Closing an energy window from both sides: 9 electrons in 8 orbitals of the radical [N]=C=CCO

The radical C₃H₄NO (SMILES [N]=C=CCO, with its heavy atoms numbered from the left). Bond lengths in Å: N–C2 1.16; C4–H7 1.11; C4–H8 1.10. We keep 9 electrons in 8 localized ROHF/6-31G* orbitals of the doublet, and freeze the other 28. Filled in the mean field: 1 = σ(C4–H8), 2 = σ(C4–H7), 3 = sp(N), 4 = π(N–C2). Half filled: 5 = p(N) − p(C3). Empty: 6 = π*(N–C2), 7 = σ*(C4–H7), 8 = σ*(C4–H8).

H = Σ h_pq E_pq + ½ Σ (pq|rs)(E_pq E_rs − δ_qr E_ps), where E_pq = a_p†a_q + b_p†b_q, and a and b annihilate up and down electrons. Our bounds are for this finite model, defined by these rounded integrals, with h_pq = h_qp, (pq|rs) = (qp|rs) = (rs|pq) and all others zero. Repulsion integrals under 8 were replaced by their mean field. All energies are in millihartree.
h11 = −2996, h22 = −3004, h33 = −3045, h44 = −2838, h55 = −2453, h66 = −2484, h77 = −2136, h88 = −2123, h12 = −135, h13 = 1, h14 = −4, h15 = −6, h16 = −8, h17 = −51, h18 = −258, h23 = 1, h24 = −4, h25 = 3, h27 = −256, h28 = −51, h34 = 1, h45 = 1, h46 = −198, h56 = −1, h57 = −5, h58 = 3, h67 = 6, h68 = 11, h78 = −37
(11|11) = 689, (11|22) = 409, (11|33) = 122, (11|44) = 152, (11|55) = 259, (11|66) = 160, (11|77) = 418, (11|88) = 632, (22|22) = 682, (22|33) = 125, (22|44) = 156, (22|55) = 265, (22|66) = 164, (22|77) = 625, (22|88) = 415, (33|33) = 764, (33|44) = 479, (33|55) = 242, (33|66) = 500, (33|77) = 125, (33|88) = 122, (44|44) = 527, (44|55) = 284, (44|66) = 529, (44|77) = 156, (44|88) = 153, (55|55) = 464, (55|66) = 306, (55|77) = 260, (55|88) = 255, (66|66) = 563, (66|77) = 164, (66|88) = 161, (77|77) = 623, (77|88) = 425, (88|88) = 630
(12|12) = 18, (15|15) = 13, (17|17) = 20, (18|18) = 155, (25|25) = 17, (27|27) = 153, (28|28) = 19, (34|34) = 39, (35|35) = 12, (36|36) = 57, (46|46) = 152, (57|57) = 9, (78|78) = 22
(11|12) = 23, (11|15) = −53, (11|16) = 8, (11|18) = 9, (11|25) = 12, (11|27) = 97, (11|28) = 26, (11|46) = −23, (11|58) = 24, (11|78) = 9, (22|12) = 23, (22|15) = −8, (22|17) = 25, (22|18) = 96, (22|25) = 60, (22|27) = 10, (22|46) = −23, (22|57) = −26, (22|78) = 9, (33|15) = 10, (33|18) = 9, (33|25) = −11, (33|27) = 8, (33|46) = 166, (33|57) = 10, (33|58) = −8, (44|15) = 13, (44|18) = 15, (44|25) = −15, (44|27) = 12, (44|46) = 33, (44|57) = 12, (44|58) = −11, (55|12) = −9, (55|15) = 30, (55|18) = 26, (55|25) = −34, (55|27) = 23, (55|46) = −31, (55|57) = 24, (55|58) = −22, (55|78) = −11, (66|15) = 15, (66|18) = 16, (66|25) = −18, (66|27) = 14, (66|46) = 17, (66|57) = 14, (66|58) = −12, (77|12) = 16, (77|15) = −11, (77|17) = 17, (77|18) = 103, (77|25) = 53, (77|46) = −23, (77|57) = −27, (88|12) = 16, (88|15) = −47, (88|16) = 8, (88|25) = 14, (88|27) = 103, (88|28) = 18, (88|46) = −23, (88|58) = 25
(12|17) = 16, (12|28) = 16, (12|78) = 15, (15|18) = 13, (17|28) = 14, (17|78) = 18, (18|27) = 44, (18|58) = −22, (25|27) = −14, (25|57) = −9, (27|57) = 25, (28|78) = 18, (34|36) = 44

We want a narrow window on the energy E of the lowest doublet. Is the lower bound or the trial state more at fault? The variational 2-RDM (two-electron reduced density matrix) lower bound, or bootstrap, is a semidefinite program. Its unknowns are the one- and two-body moments (expectation values), and it minimizes ⟨H⟩ under conditions that the true state meets. The moments that it finds, the minimizer, need not be those of any state. They can be taken real, and averaged over spin rotations. For an open shell, averaging over rotations makes the program smaller but the bound weaker. We start with the sum rules ⟨N⟩ = 9, ⟨E_pq N⟩ = 9⟨E_pq⟩ and ⟨S²⟩ = ¾, and with ⟨O†O⟩ ≥ 0 for every O that removes two electrons (the P condition), adds two (Q) or moves one (G). At each step we try further conditions, going on to larger ones, up to a limit, if none gains much. We shortlist them by their results, and from that list keep the cheapest that gains at least half as much as the best. We then try some larger trial states, and take the smallest that would gain more than that condition did. As if full CI were out of reach, we allow at most 1999 coefficients.

For orbital 1, say, α1 = a1†a1, β1 = b1†b1, α1′ = 1 − α1, n1 = E11, m1 = 2 − n1, q1 = n1 − 1, S1 is its spin, and z1, s1 and d1 project on zero, single and double occupation. A configuration lists the number of electrons in each orbital. The upper bound comes from a cheap configuration-interaction (CI) trial state, here CI in the configurations 22221000, 22201200, 02221002, 20221020, 11221011, 22021200 and 21220020, at −15896.811. Its main configurations, with their weights rounded down, are 22221000 95.9%, 22201200 2.3%, 02221002 0.71%, 20221020 0.71%, 22021200 0.12%, 11221011 0.12%. We start from the minimizer's likeliest configuration, and add others, now and later, in order of their gains in perturbation theory. Numbers are computed in floating point unless they are called proved. Proved bounds are rounded outwards. Unproved energies and gains can be off by 1 in their last digit, as we round them so that they add up. Working uses the printed numbers, an expectation value given without working uses the unrounded moments, and a 0 may be a small number rounded.

Step 1. P, Q and G give −15902.260, which leaves a gap of 5.449. We show a few of the moments, rounded, in units of 10⁻⁴. We mostly pick ones that differ a lot from the trial state's, or that a test below depends on.
moment | meaning | trial state | minimizer
z2 | σ(C4–H7) empty | 72 | 95
m1n6 | holes in σ(C4–H8) times electrons in π*(N–C2) | 0 | 227
S2·S5 | spin correlation of σ(C4–H7) and orbital 5 | 0 | −61
S4·S5 | spin correlation of π(N–C2) and orbital 5 | 0 | 84
S5·S6 | spin correlation of orbital 5 and π*(N–C2) | 0 | 77
E72² | a pair from σ(C4–H7) to σ*(C4–H7) | −1657 | −1828
E81² | a pair from σ(C4–H8) to σ*(C4–H8) | −1658 | −1823
Against the trial state, the minimizer changes the terms of H that move no electrons by +10.22. Among the others, it saves most on moving a pair from σ(C4–H7) to σ*(C4–H7) (−2.62), then a pair from σ(C4–H8) to σ*(C4–H8) (−2.57), then a pair from π(N–C2) to π*(N–C2) (−2.44).

Erdahl's T1 condition is ⟨O†O + OO†⟩ ≥ 0 for any sum O of products of three annihilators. The three-body terms cancel. T2 is like T1, but for products of a creator followed by two annihilators. The negative eigenvalues of the whole T1 matrix, over spin orbitals, add up to −2215 in those units, with most weight on products of the orbitals 257 (10%), 456 (9%), 158 (9%) and 267 (7%). Those of T2 add up to −8432, led by 6†48 (5%), 6†47 (4%), 4†45 (3%) and 6†56 (3%).

To find the numbered tests, we scan thousands of simple inequalities at the minimizer, and pick a few that it breaks, favouring short ones with a large estimated gain.

(1) W = 2 S1·S2 + S2·S5 vanishes unless σ(C4–H7) has an unpaired electron. If only orbital 1 has one too, W ≥ −3/2, and if only 5 has, W ≥ −¾. If both have, W is ¾ in the quartet and −¾ ± ½√3 in the doublets. So, rounding down, W ≥ −(13/8) s2.
⟨(13/8) s2 + 2 S1·S2 + S2·S5⟩ = (13/8)(11) + 2(−8) + (−61) ≈ −59, which is impossible. The trial state gives 12.2.

(2) An odd number of electrons in orbital 5 leaves a net spin. With Y = q5 and T = 2 S4 − S5 + 2 S6, Y + 2Tz is odd, so its square is at least 1, and averaging over rotations gives 3Y² + 4T² ≥ 3.
⟨Y²⟩ = ⟨1 − s5⟩ = 10000 − 9954 = 46
⟨T²⟩ = ⟨3 s4 + ¾ s5 + 3 s6 − 4 S4·S5 + 8 S4·S6 − 4 S5·S6⟩ = 3(4) + ¾(9954) + 3(3) − 4(84) + 8(−1) − 4(77) = 6834.5
⟨3Y² + 4T² − 3⟩ = 3(46) + 4(6834.5) − 30000 = −2524, which is impossible. The trial state gives 0.

Braces limit O to some orbitals. Doublet or quartet limits O to that spin. We can ask that a few orbitals have a positive reduced density matrix, with only the electron numbers and spins that the other orbitals can complete. Its higher moments are new unknowns, shared with any other condition on those orbitals.
A condition's cost is its number of Lagrange multipliers: one for an equation or inequality, and r(r + 1)/2 for each spin block with r rows, which makes 6304 for P, Q and G. Its least eigenvalue is that of its matrix at the current minimizer, in the moments' units, with a row for each distinct product of operators. Its gain is the rise in the bound when we add it and solve again. A density matrix has a row for each allowed state. Higher moments are chosen to make the least eigenvalue as large as possible, even where kept conditions share them.
To search for good orbitals for a type of condition, we estimate the gains of many choices, solve with up to three of the most promising, and list the best. Other candidates may just take the orbitals of a numbered test. In all we solve with 10 conditions, and list 6.
condition | cost | least eigenvalue | gain
(2) for every choice of orbitals | 168 | – | 0.253
(1) for every choice of orbitals | 336 | – | 0.225
doublet T1 on {1,2,5,7,8} | 820 | −37 | 1.682
T1 on {1,2,5,7,8} | 875 | −57 | 1.934
density matrix of {1,2,7,8} | 944 | −0.42 | 1.303
quartet T2 on {1,2,5,7,8} | 1275 | −60 | 1.640
We keep doublet T1 on {1,2,5,7,8}, and the gap falls to 3.767.

We can also lower the upper bound. The trial state has 11 coefficients, one for each spin-adapted configuration, and we try some with more.
trial state | coefficients | fall in energy
the same CI with 02201202 and 20201220 added | 13 | 1.027
the same CI with 02201202, 20201220, 12220002, 00221022, 20222010, 21221010, 02222001 and 02221020 added | 20 | 2.323
multireference CISD (up to two electrons moved from 22221000 or 22201200) | 470 | 2.608
CI with at most three singly occupied orbitals | 1400 | 0.578
We move to the same CI with 02201202, 20201220, 12220002, 00221022, 20222010, 21221010, 02222001 and 02221020 added, at −15899.134, and the gap falls to 1.444.

Step 2. The unit is now 10⁻⁵.
moment | meaning | trial state | minimizer
m3n6 | holes in sp(N) times electrons in π*(N–C2) | 500 | 599
m4n6 | holes in π(N–C2) times electrons in π*(N–C2) | 10167 | 10439
S4·S5 | spin correlation of π(N–C2) and orbital 5 | 0 | 643
S5·S6 | spin correlation of orbital 5 and π*(N–C2) | 0 | 346
E64² | a pair from π(N–C2) to π*(N–C2) | −31418 | −31837

The negative eigenvalues of T1 add up to −10645, led by 456 (14%), 158 (11%), 247 (9%) and 148 (8%). Those of T2 add up to −38698, led by 4†45 (5%), 5†46 (4%), 6†18 (3%) and 6†56 (3%).

(3) X = m3 + m4 − n6, or 4 less the electrons in sp(N), π(N–C2) and π*(N–C2), takes integer values, so X² ≥ X.
⟨X⟩ = ⟨m3 + m4 − n6⟩ = 303 + 5253 − 5498 = 58
⟨X²⟩ = ⟨m3 + m4 + n6 + 2 z3 + 2 z4 + 2 d6 + 2 m3m4 − 2 m3n6 − 2 m4n6⟩ = 303 + 5253 + 5498 + 2(150) + 2(2613) + 2(2740) + 2(14) − 2(599) − 2(10439) = 12
⟨½X(X − 1)⟩ = ½(12) − ½(58) = −23, which is impossible. The trial state gives 0.

(4) The spin of orbital 5 can couple to π(N–C2) only while that holds one electron, and S4·S5 is −¾ in a singlet and ¼ in a triplet. So S4·S5 ≤ ¼ s4.
⟨¼ s4 − S4·S5⟩ = ¼(27) − 643 ≈ −636, which is impossible. The trial state gives 0.

We solve with 17 conditions, and list 9. From a long list like this one we also drop some at random, but never the best of all.
condition | cost | least eigenvalue | gain
(3) alone | 1 | – | 0.025
density matrix of {4,5} | 15 | −318 | 0.022
quartet T1 on {1,2,5,6,7,8} | 210 | −263 | 0.262
T1 on {3,4,5,6} | 220 | −655 | 0.166
density matrices of {1,2,5}, {3,4,6} and {4,5,6} | 315 | −80 | 0.221
T1 on {1,2,5,7,8} | 875 | −250 | 0.252
density matrix of {1,2,5,7} | 944 | −3.8 | 0.321
quartet T1 | 1596 | −291 | 0.311
T1 on {1,2,5,6,7,8} | 2695 | −577 | 0.372
We keep quartet T1 on {1,2,5,6,7,8}, and the gap falls to 1.182.

trial state | coefficients | fall in energy
the same CI with 20221002 and 11201211 added | 26 | 0.204
the same CI with 20221002, 11201211, 11221020, 11221002, 22211100, 02021202, 20021220 and 21200220 added | 35 | 0.477
CI with a fixed number of electrons in each group of orbitals (2 in {1,8}, 2 in {2,7}, 2 in {3}, 2 in {4,6}, 1 in {5}) | 76 | −3.006
CISD (up to two electrons moved from 22221000) | 278 | −0.926
We move to the same CI with 20221002, 11201211, 11221020, 11221002, 22211100, 02021202, 20021220 and 21200220 added, at −15899.611, and the gap falls to 0.705.

Step 3. The unit is now 10⁻⁴.
moment | meaning | trial state | minimizer
z3 | sp(N) empty | 13 | 14
m1m4 | holes in σ(C4–H8) times holes in π(N–C2) | 9 | 89
m1n6 | holes in σ(C4–H8) times electrons in π*(N–C2) | 9 | 87
S3·S5 | spin correlation of sp(N) and orbital 5 | 0 | 6
E71E82 | electrons from σ(C4–H8) to σ*(C4–H7) and from σ(C4–H7) to σ*(C4–H8) | −30 | −66
Against the trial state, the minimizer changes the terms of H that move no electrons by +1.51. Among the others, it saves most on moving two electrons from σ(C4–H8) and σ(C4–H7) to σ*(C4–H7) and σ*(C4–H8) (−0.33), then a pair from π(N–C2) to π*(N–C2) (−0.28), then a pair from σ(C4–H8) to σ*(C4–H8) (−0.23).

The negative eigenvalues of T1 add up to −581, led by 247 (12%), 148 (11%), 556 (10%) and 158 (8%). Those of T2 add up to −2403, led by 6†18 (4%), 6†46 (4%), 6†27 (4%) and 1†16 (3%).

(5) An odd number of electrons in orbital 5 leaves a net spin. With Y = q5 and T = 2 S3 − S5, Y + 2Tz is odd, so 3Y² + 4T² ≥ 3.
⟨Y²⟩ = ⟨1 − s5⟩ = 10000 − 9987 = 13
⟨T²⟩ = ⟨3 s3 + ¾ s5 − 4 S3·S5⟩ = 3(0) + ¾(9987) − 4(6) ≈ 7466
⟨3Y² + 4T² − 3⟩ = 3(13) + 4(7466) − 30000 = −97, which is impossible. The trial state gives 0.

(6) While sp(N) holds one electron, the other orbitals have spin 0 or 1, to make ½ in all. Then S3·S = ½(S² + S3² − (S − S3)²) is ¾ or −¼. So S3·S ≤ ¾ s3.
⟨S3·S⟩ = ⟨¾ s3 + S1·S3 + S2·S3 + S3·S4 + S3·S5 + S3·S6 + S3·S7 + S3·S8⟩ = ¾(0) + 0 + 0 + 0 + 6 + 0 + 0 + 0 = 6
⟨¾ s3 − S3·S⟩ = ¾(0) − 6 = −6, which is impossible. The trial state gives 0.

Three sets in braces give the orbitals for each of O's three factors.
We solve with 10 conditions, and list 8.
condition | cost | least eigenvalue | gain
(5) alone | 1 | – | 0.009
(6) alone | 1 | – | 0.008
(6) for every choice of orbitals | 8 | – | 0.030
density matrix of {1,2,5,7} | 944 | −0.09 | 0.123
doublet T1 on {2,5}{1,4,6,8}{1,5,6,7} | 1378 | −38 | 0.079
quartet T1 | 1596 | −13 | 0.049
T1 on {1,2,5,6,7,8} | 2695 | −42 | 0.110
quartet T2 on {1,2,5,6,7,8} | 4095 | −24 | 0.203
We keep the density matrix of {1,2,5,7}, and the gap falls to 0.582.

trial state | coefficients | fall in energy
the same CI with 12200202 and 12222000 added | 37 | 0.031
the same CI with 12200202, 12222000, 21201210 and 01220022 added | 40 | 0.050
multireference CISD (up to two electrons moved from 22221000, 22201200 or 02221002) | 657 | 0.116
CISDT (up to three electrons moved from 22221000) | 984 | −1.372
The condition gained more, so the trial state stays.

Step 4.
moment | meaning | trial state | minimizer
z3 | sp(N) empty | 13 | 14
m1m4 | holes in σ(C4–H8) times holes in π(N–C2) | 9 | 87
m1n6 | holes in σ(C4–H8) times electrons in π*(N–C2) | 9 | 86
S3·S5 | spin correlation of sp(N) and orbital 5 | 0 | 6
E71E82 | electrons from σ(C4–H8) to σ*(C4–H7) and from σ(C4–H7) to σ*(C4–H8) | −30 | −57

The negative eigenvalues of T1 add up to −549, led by 247 (11%), 148 (11%), 556 (10%) and 158 (9%). Those of T2 add up to −2269, led by 6†18 (4%), 6†46 (4%), 6†27 (3%) and 5†18 (3%).

(7) This tests the amplitude for moving an electron from σ(C4–H8) to orbital 5 with the T2 operators u = b3†a3b5 and v = b3†b1a3, writing (u,v) for ⟨u†v + vu†⟩.
(u,u) = ⟨α3β3′β5 + α3′β3β5′⟩ = ⟨½ m3 − z3 − ⅔ S3·S5⟩ = ½(29) − 14 − ⅔(6) = −3.5, which is already impossible
(v,v) = ⟨β1α3β3′ + β1′α3′β3⟩ = ⟨½ m3 − z3 − ⅔ S1·S3⟩ = ½(29) − 14 − ⅔(0) = 0.5
(u,v) = ⟨b5†b1α3′ − b5†b1β3′⟩ = ⟨⅙ E51m3 − ⅓ E53E31⟩ = ⅙(−5) − ⅓(−4) = 0.5
For O = 6u − v, (O,O) = 36(−3.5) + 0.5 − 12(0.5) = −131.5, which is impossible. The trial state gives 0.

We solve with 9 conditions, and list 7.
condition | cost | least eigenvalue | gain
(7) with any coefficients | 3 | −3.9 | 0.010
(7) for every choice of orbitals | 336 | – | 0.010
doublet T1 on {5,7}{2,6,7,8}{1,2,4,5,7} | 1485 | −35 | 0.065
quartet T1 | 1596 | −13 | 0.041
density matrices of {1,2,3,5} and {1,3,5,6} | 1888 | −0.47 | 0.033
quartet T2 on {1,2,5,6,7,8} | 4095 | −24 | 0.129
quartet T2 on {1,2,3,5,7,8} | 4095 | −1.5 | 0.072
We keep doublet T1 on {5,7}{2,6,7,8}{1,2,4,5,7}, and the gap falls to 0.517.

trial state | coefficients | fall in energy
the same CI with 12200202 and 12222000 added | 37 | 0.031
the same CI with 12200202, 12222000, 21201210 and 01220022 added | 40 | 0.050
multireference CISD (up to two electrons moved from 22221000, 22201200 or 02221002) | 657 | 0.116
CISDTQ (up to four electrons moved from 22221000) | 1835 | 0.176
We move to multireference CISD (up to two electrons moved from 22221000, 22201200 or 02221002), at −15899.727, and the gap falls to 0.401.

Step 5. The unit is now 10⁻⁵.
moment | meaning | trial state | minimizer
d8 | σ*(C4–H8) doubly occupied | 829 | 844
m1m4 | holes in σ(C4–H8) times holes in π(N–C2) | 91 | 917
m1n6 | holes in σ(C4–H8) times electrons in π*(N–C2) | 95 | 957
S7·S8 | spin correlation of σ*(C4–H7) and σ*(C4–H8) | −71 | −82
E81E72 | electrons from σ(C4–H8) to σ*(C4–H8) and from σ(C4–H7) to σ*(C4–H7) | −6112 | −6364
Against the trial state, the minimizer changes the terms of H that move no electrons by +0.89. Among the others, it saves most on moving two electrons from σ(C4–H8) and σ(C4–H7) to σ*(C4–H7) and σ*(C4–H8) (−0.29), then a pair from σ(C4–H7) to σ*(C4–H7) (−0.18), then a pair from sp(N) to π*(N–C2) (−0.18).

The negative eigenvalues of T1 add up to −2348, led by 168 (13%), 158 (10%), 468 (10%) and 455 (9%). Those of T2 add up to −12126, led by 6†46 (4%), 1†16 (4%), 5†18 (3%) and 6†18 (3%).

(8) The spin of σ*(C4–H8) can't pair fully with σ(C4–H8) and σ*(C4–H7) at once. They have spin j ≤ 1, and its product with a spin ½ is at least −(j + 1)/2. So S8·(S1 + S7) ≥ −s8.
⟨s8 + S1·S8 + S7·S8⟩ = −5, which is impossible. The trial state gives 14.

We solve with 10 conditions, and list 7.
condition | cost | least eigenvalue | gain
density matrix of {1,7,8} | 105 | −0.25 | 0.007
(8) for every choice of orbitals | 168 | – | 0.002
density matrix of {1,2,3,5} | 944 | −1.6 | 0.018
quartet T2 on {1,2,5,7,8} | 1275 | −13 | 0.058
T1 on {1,2,3,4,6,8} | 2695 | −86 | 0.023
quartet T2 on {1,2,5,6,7,8} | 4095 | −124 | 0.080
doublet T1 on {5,6,7,8}{1,2,4,5,6,7}{1,2,4,6,7,8} | 5460 | −202 | 0.049
We keep quartet T2 on {1,2,5,7,8}, and the gap falls to 0.343.

trial state | coefficients | fall in energy
the same CI with 20021220, 00201222 and 10220022 added | 660 | 0.046
the same CI with 20021220, 00201222, 10220022, 11021211, 00222021, 11220021, 20211120 and 21020220 added | 671 | 0.061
CISDTQ (up to four electrons moved from 22221000) | 1835 | 0.060
We move to the same CI with 20021220, 00201222, 10220022, 11021211, 00222021, 11220021, 20211120 and 21020220 added, at −15899.788, and the gap falls to 0.282.

We stop here, as the gap is under 0.3.

T2′ extends T2 by letting each of its two squares add its own single annihilators, on any of the same orbitals, to O.
These five additions cost 4734. Leaving out each addition in turn would lose 0.094, 0.032, 0.049, 0.052 and 0.058. For comparison, with the last trial state, P, Q and G would leave 0.390 with all of T1 at a cost of 15792, or 0.038 with all of T2′ at a cost of 164856.

For the member of the multiplet with Sz = S, which S₊ annihilates, instead of the average over rotations, P, Q and G alone would cost 18200 and leave an energy gap of 1.219.

For the conditions that we kept, the Lagrange multipliers write H as a constant plus terms with nonnegative expectation values (a sum-of-squares certificate, too long to print). Rounding them and the trial state, checking in exact arithmetic and rounding the result outwards proves −15900.070 ≤ E ≤ −15899.787.
Evaluating the certificate in the trial state shows where the remaining gap is, rounded so as to add up: 0.005 in P, 0.022 in Q, 0.143 in G, 0.019 in doublet T1 on {1,2,5,7,8}, 0.024 in quartet T1 on {1,2,5,6,7,8}, 0.010 in the density matrix of {1,2,5,7}, 0.042 in doublet T1 on {5,7}{2,6,7,8}{1,2,4,5,7} and 0.017 in quartet T2 on {1,2,5,7,8}. Full CI, which is affordable here, gives −15899.797, so 0.009 of the gap is the trial state's own error.